Classical Heisenberg spins on the breathing pyrochlore lattice, with J₁, J₂, J₄, J₄′ and J₅

The infinite breathing pyrochlore lattice has sites (0,0,0), (2,2,0), (2,0,2), (0,2,2), repeated with periods (5,5,0), (5,0,5) and (0,5,5), with metric R² = x² + y² + z². Each site has a classical unit vector S in three dimensions, and H = Σ J Sᵢ·Sⱼ, counting each pair once, with couplings labelled by symmetry class.

class | R² | example | pairs per site
1 | 8 | (0,0,0) to (2,2,0) | 3/2
2 | 18 | (−3,−3,0) to (0,0,0) | 3/2
4 | 50 | (0,0,0) to (−5,5,0) | 3
4′ | 50 | (0,0,0) to (5,5,0) | 3
5 | 58 | (7,−3,0) to (0,0,0) | 3

Bound the ground-state energy per site, E₀, for (J₁, J₂, J₄, J₄′, J₅) = (−3, 3, −1, 2, 3), (12, 6, −1, −3, 2), (−8, 1, −2, 1, 1) and (6, −2, −1, 1, 1).

Decimal bounds are rounded outwards (lower ones down, upper ones up). The field that saturates the spins is rounded up, and gaps come from the printed bounds.

The Luttinger–Tisza method relaxes |S| = 1 on every site to ⟨|S|²⟩ = 1 on average. The energy is then a quadratic form in Fourier modes, so E₀ ≥ min λ(k), where λ is the lowest eigenvalue of Λ = ½ Σ J e^(ik·r), summed over the separations r from one sublattice to another. Here k·r = ux + vy + wz, and the sublattices are those of (0,0,0), (0,2,2), (2,0,2) and (2,2,0). The nonzero upper entries are
Λ₁₁ = J₄(cos(5u−5w) + cos(5u−5v) + cos(5v−5w)) + J₄′(cos(5u+5v) + cos(5u+5w) + cos(5v+5w))
Λ₁₂ = (1/2)J₁ e^(i(2v+2w)) + (1/2)J₂ e^(i(−3v−3w)) + (1/2)J₅(e^(i(7v−3w)) + e^(i(−3v+7w)))
Λ₁₃ = (1/2)J₁ e^(i(2u+2w)) + (1/2)J₂ e^(i(−3u−3w)) + (1/2)J₅(e^(i(7u−3w)) + e^(i(−3u+7w)))
Λ₁₄ = (1/2)J₁ e^(i(2u+2v)) + (1/2)J₂ e^(i(−3u−3v)) + (1/2)J₅(e^(i(7u−3v)) + e^(i(−3u+7v)))
Λ₂₂ = J₄(cos(5u+5v) + cos(5u+5w) + cos(5v−5w)) + J₄′(cos(5u−5w) + cos(5u−5v) + cos(5v+5w))
Λ₂₃ = (1/2)J₁ e^(i(2u−2v)) + (1/2)J₂ e^(i(−3u+3v)) + (1/2)J₅(e^(i(7u+3v)) + e^(i(−3u−7v)))
Λ₂₄ = (1/2)J₁ e^(i(2u−2w)) + (1/2)J₂ e^(i(−3u+3w)) + (1/2)J₅(e^(i(7u+3w)) + e^(i(−3u−7w)))
Λ₃₃ = J₄(cos(5u+5v) + cos(5u−5w) + cos(5v+5w)) + J₄′(cos(5u+5w) + cos(5u−5v) + cos(5v−5w))
Λ₃₄ = (1/2)J₁ e^(i(2v−2w)) + (1/2)J₂ e^(i(−3v+3w)) + (1/2)J₅(e^(i(7v+3w)) + e^(i(−3v−7w)))
Λ₄₄ = J₄(cos(5u+5w) + cos(5u−5v) + cos(5v+5w)) + J₄′(cos(5u+5v) + cos(5u−5w) + cos(5v−5w))

Symmetric points of the zone, with some exact eigenvalues, are:
k₁ = (0°, 0°, 0°): (6J₄ + 6J₄′ − J₁ − J₂ − 2J₅)/2 (×3), (3J₁ + 3J₂ + 6J₄ + 6J₄′ + 6J₅)/2
k₂ = (36°, 0°, 0°): (−J₁ − J₂ − 2J₄ − 2J₄′ − 2J₅)/2 (×2), (3J₁ − J₂ − 2J₄ − 2J₄′ − 2J₅)/2, (3J₂ + 6J₅ − J₁ − 2J₄ − 2J₄′)/2
k₃ = (36°, 18°, 0°): (−J₁ − J₂ − 2J₄ − 2J₄′ − 2J₅)/2, (3J₁ − J₂ − 2J₄ − 2J₄′ − 2J₅)/2, (2J₅ − J₁ − J₂ − 2J₄ − 2J₄′)/2, (3J₂ + 2J₅ − J₁ − 2J₄ − 2J₄′)/2
k₄ = (18°, 18°, 18°): (2J₄′ + 2J₅ − J₁ − J₂ − 2J₄)/2 (×2), and two more

For (−3, 3, −1, 2, 3), in terms of each class's mean C = ⟨Sᵢ·Sⱼ⟩, the energy per site is E = −(9/2)C₁ + (9/2)C₂ − 3C₄ + 6C₄′ + 9C₅ ≥ −27. A squared sum of the spins a, b, c, … of a cluster is never negative, and averaging it over the cluster's symmetry images constrains these means. Brackets give the classes of its pairs. Elaborate squares can do better than simple ones, but are listed only where they match the best bound from λ.
On the regular tetrahedron a (0,−3,−3), b (−3,0,−3), c (−3,−3,0), d (0,0,0) [all pairs in class 2], ⟨|a + b + c + d|²⟩ = 4 + 12C₂, so L₁ = 1 + 3C₂ ≥ 0.
On the rectangle a (5,−5,0), b (7,−3,0), c (0,0,0), d (2,2,0) [ab, cd in class 1; ac, bd in 4; ad, bc in 5], ⟨|a − b − c + d|²⟩ = 4 − 4C₁ − 4C₄ + 4C₅, so L₂ = 1 − C₁ − C₄ + C₅ ≥ 0.
On (5,−5,0), (0,0,0), (5,0,5) [ab in 4; ac, bc in 4′], ⟨|a + b + 2c|²⟩ = 6 + 2C₄ + 8C₄′, so L₃ = 3 + C₄ + 4C₄′ ≥ 0.
On the tetrahedron a (0,−3,−3), b (7,0,−3), c (7,−3,0), d (0,0,0) [ad, bc in 2; ab, ac, bd, cd in 5], ⟨|a + b + c + d|²⟩ = 4 + 4C₂ + 8C₅, so L₄ = 1 + C₂ + 2C₅ ≥ 0. So E + 12 = (3/4)L₁ + (9/2)L₂ + (3/2)L₃ + (9/4)L₄ ≥ 0.
In floating point, λ = 0, −10, −10, −9 at the symmetric points. The least found is −10, at k₂ and k₃. A grid of N steps along each reciprocal period misses at most B(2π/N)²/8, where B sums bounds on Λ's second derivatives in those phases. With B = 1689/50, the grids N = 8, 64, 512 (refined only where needed, in interval arithmetic) each have the least λ = −10, and so prove E₀ ≥ −12.7, −10.041, −10.0007, in 10 s.
Collinear spins at azimuth k·r + φ on the site at r (one φ for each sublattice), with k = (0°, 180°, 0°), φ = (0°, 0°, 0°, 0°), all at polar angle 90° (as whenever none is given), have C = (1, −1/3, −1/3, −1/3, −1/3) and E = −10. So −10.0007 ≤ E₀ ≤ −10. Relative to the size of the upper bound, the gaps were 170% (bonds), 20% (squares) and 0.0070% (Luttinger–Tisza, all from the grid and rounding). The lower bound used only ⟨|S|²⟩ = 1, so it holds for every mode. The uniform mode has eigenvalue 12, so at magnetization M, E ≥ −10.0007 + 22.0007M², and a field h ≥ 44.01, which adds −hM, saturates the spins.

For (12, 6, −1, −3, 2), E = 18C₁ + 9C₂ − 3C₄ − 9C₄′ + 6C₅ ≥ −45.
On the regular tetrahedron a (0,0,0), b (2,2,0), c (2,0,2), d (0,2,2) [all pairs in class 1], ⟨|a + b + c + d|²⟩ = 4 + 12C₁, so L₅ = 1 + 3C₁ ≥ 0. So E + 23 = 2L₁ + 3L₄ + 6L₅ + 3(1 − C₄) + 9(1 − C₄′) ≥ 0.
Here λ = −23, −7, −7, −9 at the symmetric points. The least found is −23, at k₁.
Collinear spins with k = (0°, 0°, 0°), φ = (0°, 180°, 0°, 180°) have C = (−1/3, −1/3, 1, 1, −1/3) and E = −23. So E₀ = −23. The gaps were 96% (bonds) and 0 (squares).

For (−8, 1, −2, 1, 1), E = −12C₁ + (3/2)C₂ − 6C₄ + 3C₄′ + 3C₅ ≥ −51/2.
On the tetrahedron a (0,−3,−3), b (−5,2,−3), c (0,0,0), d (2,2,0) [cd in 1; ac in 2; ad, bc in a further class 3, with R² = 38; ab in 4′; bd in 5], ⟨|a + b + c − d|²⟩ = 4 − 2C₁ + 2C₂ + 2C₄′ − 2C₅, so L₆ = 2 − C₁ + C₂ + C₄′ − C₅ ≥ 0.
On a (7,0,−3), b (0,0,0), c (2,2,0), d (5,5,0) [bc in 1; cd in 2; ac, ad in 3; bd in 4′; ab in 5], L₇ = ⟨|2b + d − a − c|²⟩ = 7 − 4C₁ − 2C₂ + 4C₄′ − 4C₅ ≥ 0. So E + 59/4 = 6L₂ + 2L₆ + (1/4)L₇ + 3(1 − C₁) ≥ 0.
Here λ = −21/2, −25/2, −25/2, −13.7450 at the symmetric points. The least found is −13.7450, at k₄. With B = 1197/50, the grids N = 8, 64, 8192 each have the least λ = −13.744998, and so prove E₀ ≥ −15.6, −13.774, −13.7450, in 1 s. The eigenvector at (18°, 18°, 18°) would need |S|² in about the ratio 1 : 0.20 : 0.20 : 0.20 on the sublattices.
Collinear spins with k = (0°, 0°, 36°), φ = (0°, −72°, −72°, 0°) have C = (1, −1/3, −1/3, −1/3, −1/3) and E = −25/2. Noncoplanar spins, optimized in the 32-site cell with periods (10,10,0), (10,0,10), (0,10,10) (directions not listed), have C = (0.819015, −0.301664, 0.468614, −0.468614, 0.301664) and E ≤ −13.5932. So −13.7450 ≤ E₀ ≤ −13.5932. The gaps were 88% (bonds), 8.5% (squares) and 1.1% (Luttinger–Tisza).

For (6, −2, −1, 1, 1), E = 9C₁ − 3C₂ − 3C₄ + 3C₄′ + 3C₅ ≥ −21.
On a (−3,0,−3), b (0,0,0), c (−5,5,0), d (0,2,2) [bd in 1; ab in 2; ac, ad, cd in 3; bc in 4], ⟨|3b + d − 2a − 2c|²⟩ = 18 + 6C₁ − 12C₂ − 12C₄, so L₈ = 3 + C₁ − 2C₂ − 2C₄ ≥ 0.
On the sites of L₆, ⟨|2a + 2b − c + d|²⟩ = 10 − 2C₁ − 4C₂ + 8C₄′ + 4C₅, so L₉ = 5 − C₁ − 2C₂ + 4C₄′ + 2C₅ ≥ 0. So E + 11 = (3/2)L₂ + (7/2)L₅ + (3/4)L₈ + (3/4)L₉ ≥ 0.
Here λ = −3, −3, −5, −11 at the symmetric points. The least found is −11, at k₄. The eigenvector at (18°, 18°, 18°) would need |S|² = (3, 1/3, 1/3, 1/3) on the sublattices.
Nearly collinear spins with k = (18°, 18°, 18°), φ = (0°, 108°, 107.9°, 108.1°) have C = (−0.000001, 0.999998, 0, 0, −0.999998) and E ≤ −5.9999. Coplanar spins with k = (18°, 18°, 18°), φ = (0°, 108°, 108°, 108°) and polar angles (91.8°, 144.1°, 60.2°, 60.2°) have C = (−0.18567, 0.58792, 0.38338, 0.19218, −0.77590) and E ≤ −6.3360. Noncoplanar spins, optimized in the 32-site cell with periods (10,10,0), (10,0,10), (0,10,10) (directions not listed), have C = (−0.33333, 0.65825, 0.65825, −0.65825, −0.65825) and E ≤ −10.8989. So −11 ≤ E₀ ≤ −10.8989. The gaps were 93% (bonds) and 0.93% (squares).